Casimir inequalities for a spin-(1, 1, ½, ½) Heisenberg strip with four sites and one hexagon per cell

Each cell n ∈ ℤ has spins aₙ, bₙ, cₙ and dₙ of lengths 1, 1, ½ and ½ (ħ = 1), and

H = Σₙ [3 (aₙ·bₙ + cₙ·dₙ) + 4 (aₙ·cₙ + dₙ·bₙ₊₁ + bₙ·aₙ₊₁)].

Bound the ground-state energy per cell, e, in exact rationals by adding angular momenta.

Bounds and percentage ranges are rounded outwards (lower ends down, upper ends up), but a fraction's decimal after ≈ is rounded to the nearest. The gap and percentages come from the printed bounds.

Averaged over n, let x = ⟨aₙ·bₙ⟩, y = ⟨aₙ·cₙ + dₙ·bₙ₊₁⟩/2, z = ⟨bₙ·aₙ₊₁⟩ and u = ⟨cₙ·dₙ⟩, so that e = 3x + 8y + 4z + 3u. A block here is two groups of spins, with one coupling inside each and one between them. The pairs in a group of total length A add up to [A(A + 1) − Σs(s + 1)]/2, and groups of lengths A ≥ B have a scalar product in [−B(A + 1), AB]. A block's lowest level, averaged over its images under the lattice's symmetries, is a linear inequality on the means, and a linear program combines these.

Single bonds give x ≥ −2, y ≥ −1, z ≥ −2 and u ≥ −3/4, so e ≥ −6 − 8 − 8 − 9/4 = −97/4 = −24.25.

Blocks of three spins:
- b₁·(a₁ + a₂) ≥ −1×(2 + 1), so x + z ≥ −3 (the last optimum had −4).
- a₂·(b₁ + c₂) ≥ −1×(3/2 + 1), so y + z ≥ −5/2 (was −3).
- c₁·(a₁ + d₁) ≥ −½×(3/2 + 1), so y + u ≥ −5/4 (was −7/4).
Then e = 3(x + z) + 4y + (y + z) + 3(y + u) ≥ −9 − 4 − 5/2 − 15/4 = −77/4 = −19.25. An optimal point is x = −3/2, y = −1, z = −3/2, u = −1/4.

Blocks of four spins:
- a₂·(b₁ + b₂ + c₂) ≥ −1×(5/2 + 1), so x + y + z ≥ −7/2 (was −4).
Then e = 3(x + y + z) + y + (y + z) + 3(y + u) ≥ −21/2 − 1 − 5/2 − 15/4 = −71/4 = −17.75. An optimal point is x = −1, y = −1, z = −3/2, u = −1/4. Such blocks of five or six gain nothing in x, y, z and u alone.

All two-group blocks of up to six among seven consecutive spins (ordered a₁, b₁, c₁, d₁, a₂, …), with 15 unknowns, stay at −71/4.

From above, take products of blocks in which two groups at full length are coupled to their least total spin. The projection theorem gives the moments, and a bond between blocks has their product. Periods of 1 and 2 cells were searched.
- Single spins, repeated every cell: point a₁, d₁ up and b₁, c₁ down. Then x = −1, y = −1/2, z = −1 and u = −1/4, so e ≤ −47/4 = −11.75.
- Pairs: nothing lower was found.
- Up to five spins, repeated every cell: couple d₁ + a₃ (spin 3/2) with b₂ + c₃ (spin 3/2) to a singlet, so that, for example, ⟨d₁·c₃⟩ = −5/12, ⟨b₂·a₃⟩ = −5/3 and ⟨d₁·b₂⟩ = −5/6. Then x = 0, y = −5/6, z = −5/3 and u = 0, so e ≤ −40/3 ≈ −13.3333.

Numerically, weighted clusters of 10 spins certify e ≥ −16.176 (0.2 s for the best cluster tried), and a matrix-product state of bond dimension 32 certifies e ≤ −15.752 (1 s). The gap between the rational bounds −71/4 and −40/3 is 4.42, about 28% of |e| ≈ 15.752. By the numerical bounds, the rational lower bound's own error is 35 to 46% of that gap.

The matrix-product state has x = −1.0850, y = −0.7889, z = −1.3166 and u = −0.3066 (uncertified). Its excess over −71/4 is the sum of each inequality's slack times its multiplier:

inequality | slack | multiplier | product
x + y + z ≥ −7/2 | 0.3095 | 3 | 0.9285
y ≥ −1 | 0.2111 | 1 | 0.2111
y + z ≥ −5/2 | 0.3945 | 1 | 0.3945
y + u ≥ −5/4 | 0.1545 | 3 | 0.4635

These products, from the rounded means, add up to 1.9976.

With coupling J on the x and u bonds, e = Jx + 8y + 4z + Ju. The inequalities above give:

J | optimal x, y, z, u | e ≥
0 to 4 | −1, −1, −3/2, −1/4 | −14 − (5/4)J
4 to 16 | −2, −1/2, −1, −3/4 | −8 − (11/4)J